Counting the levels of a linear potential with a Yukawa centre

In the continuum in three dimensions, H = −∇² + V(r) (ħ = 1, mass ½), with V(r) = r − e^(−2r)/r. For E = 8, 6.6 and 5, limit the number N(ℓ) of levels below E with angular momentum ℓ, and the total Σ(2ℓ + 1)N(ℓ).

Limits and their constants are rounded outwards to the digits shown (lower ones down, upper ones up), before being turned into whole counts. The tables' limits and the percentages come from the printed numbers.

In t = ln r, N(ℓ) counts the levels of −d²/dt² − q below −λ², where λ = ℓ + ½ and q = r²(E − V). At E = 8, q = 8r² − r³ + r e^(−2r), which peaks at r ≈ 5.3 and vanishes at 8.00. As q ≤ 75.86 ≤ 9.5², only ℓ ≤ 8 can count (Hardy). Each nodal interval needs its own share of ∫q₊^p dt, where q₊ = max(q, 0) (Bargmann for p = 1, otherwise Glaser–Martin–Grosse–Thirring):
∫q₊ dt ≈ 85.833, times 1/2, gives N ≤ 42.92/λ
∫q₊² dt ≈ 4372.4, times 3/16, gives N ≤ 819.9/λ³
∫q₊⁴ dt ≈ 1.7356×10⁷, times 945/8192, gives N ≤ 2003000/λ⁷
∫√q₊ dt ≈ 15.698, times 2/π, gives N ≤ 9.994, as V is monotonic (Calogero–Cohn)
Solvable wells in t, with y ∝ r^b, give both limits. Morse's c + A(2y − y²) has ⌈(√A − √(λ² − c))/|b| − ½⌉ levels. A negative count means none. Interval arithmetic proves:
(a) Aimed at ℓ = 0, y = (r/5.3)² allows q ≥ 75(2y − y²), so N ≥ ⌈3.830 − λ/2⌉.
(b) Aimed at ℓ = 0, y = (r/5.3)^(3/2) allows q ≤ 0.01 + 77(2y − y²), so N ≤ ⌈5.350 − 2√(λ² − 0.01)/3⌉.
The table has the three integral limits that depend on λ, which are to be rounded down, and the lettered ones, which are to be rounded up. Then come the range that all the limits prove, Calogero and Cohn's included, and the true N from a validated node count.
ℓ | p=1 | p=2 | p=4 | (a) | (b) | proved | N
0 | 85.9 | 6560 | 257000000 | 3.58 | 5.03 | 4–6 | 5
1 | 28.7 | 243 | 118000 | 3.08 | 4.36 | 4–5 | 4
2 | 17.2 | 52.5 | 3290 | 2.58 | 3.69 | 3–4 | 3
3 | 12.3 | 19.2 | 312 | 2.08 | 3.02 | 3–4 | 3
4 | 9.54 | 8.998 | 53.7 | 1.58 | 2.36 | 2–3 | 2
5 | 7.81 | 4.93 | 13.2 | 1.08 | 1.69 | 2 | 2
6 | 6.61 | 2.99 | 4.09 | 0.58 | 1.02 | 1–2 | 1
7 | 5.73 | 1.95 | 1.51 | 0.08 | 0.36 | 1 | 1
8 | 5.05 | 1.34 | 0.63 | −0.42 | −0.31 | 0 | 0
The total, 121, is bracketed by 4 + 12 + 15 + 21 + 18 + 22 + 13 + 15 = 120 and 6 + 15 + 20 + 28 + 27 + 22 + 26 + 15 = 159. For ℓ ≤ 8, Bargmann alone allows 734, and all the integrals 301. Numerically, as λ rises from ½, N drops at λ ≈ 0.698, 2.499, 4.309, 6.088 and 7.842. These have Σλ ≈ 21.436 and Σλ³ ≈ 803.86, which are 50% and 98% of their Lieb–Thirring limits, 42.92 and 819.9.

At E = 6.6, q = 6.6r² − r³ + r e^(−2r), which peaks at r ≈ 4.4 and vanishes at 6.60. As q ≤ 42.6 ≤ 7.5², only ℓ ≤ 6 can count. The integrals are about 48.416, 1380.2, 1726200 and 11.948, so N ≤ 24.21/λ, 258.8/λ³, 199200/λ⁷ and 7.61.
(a) Aimed at ℓ = 0, y = (r/4.4)² allows q ≥ 42(2y − y²), so N ≥ ⌈2.740 − λ/2⌉.
(b) Aimed at ℓ = 0, y = (r/4.4)^(3/2) allows q ≤ 0.01 + 43(2y − y²), so N ≤ ⌈3.872 − 2√(λ² − 0.01)/3⌉.
ℓ | p=1 | p=2 | p=4 | (a) | (b) | proved | N
0 | 48.5 | 2080 | 25500000 | 2.49 | 3.55 | 3–4 | 3
1 | 16.2 | 76.7 | 11700 | 1.99 | 2.88 | 2–3 | 3
2 | 9.69 | 16.6 | 327 | 1.49 | 2.21 | 2–3 | 2
3 | 6.92 | 6.04 | 30.97 | 0.99 | 1.54 | 1–2 | 2
4 | 5.38 | 2.85 | 5.34 | 0.49 | 0.88 | 1 | 1
5 | 4.41 | 1.56 | 1.31 | −0.01 | 0.21 | 0–1 | 1
6 | 3.73 | 0.95 | 0.41 | −0.51 | −0.46 | 0 | 0
The total, 56, is bracketed by 3 + 6 + 10 + 7 + 9 = 35 and 4 + 9 + 15 + 14 + 9 + 11 = 62.

At E = 5, q = 5r² − r³ + r e^(−2r), which peaks at r ≈ 3.3 and vanishes at 5.00. As q ≤ 18.53 ≤ 4.5², only ℓ ≤ 3 can count. The integrals are about 21.333, 262.23, 61879 and 8.1457, so N ≤ 10.67/λ, 49.17/λ³, 7139/λ⁷ and 5.19.
(a) Aimed at ℓ = 0, y = (r/3.3)² allows q ≥ 18(2y − y²), so N ≥ ⌈1.621 − λ/2⌉.
(b) Aimed at ℓ = 0, y = (r/3.3)^(3/2) allows q ≤ 0.01 + 19(2y − y²), so N ≤ ⌈2.406 − 2√(λ² − 0.01)/3⌉.
ℓ | p=1 | p=2 | p=4 | (a) | (b) | proved | N
0 | 21.4 | 394 | 914000 | 1.37 | 2.08 | 2–3 | 2
1 | 7.12 | 14.6 | 418 | 0.87 | 1.41 | 1–2 | 2
2 | 4.27 | 3.15 | 11.7 | 0.37 | 0.75 | 1 | 1
3 | 3.05 | 1.15 | 1.11 | −0.13 | 0.08 | 0–1 | 0
The total, 13, is bracketed by 2 + 3 + 5 = 10 and 3 + 6 + 5 + 7 = 21.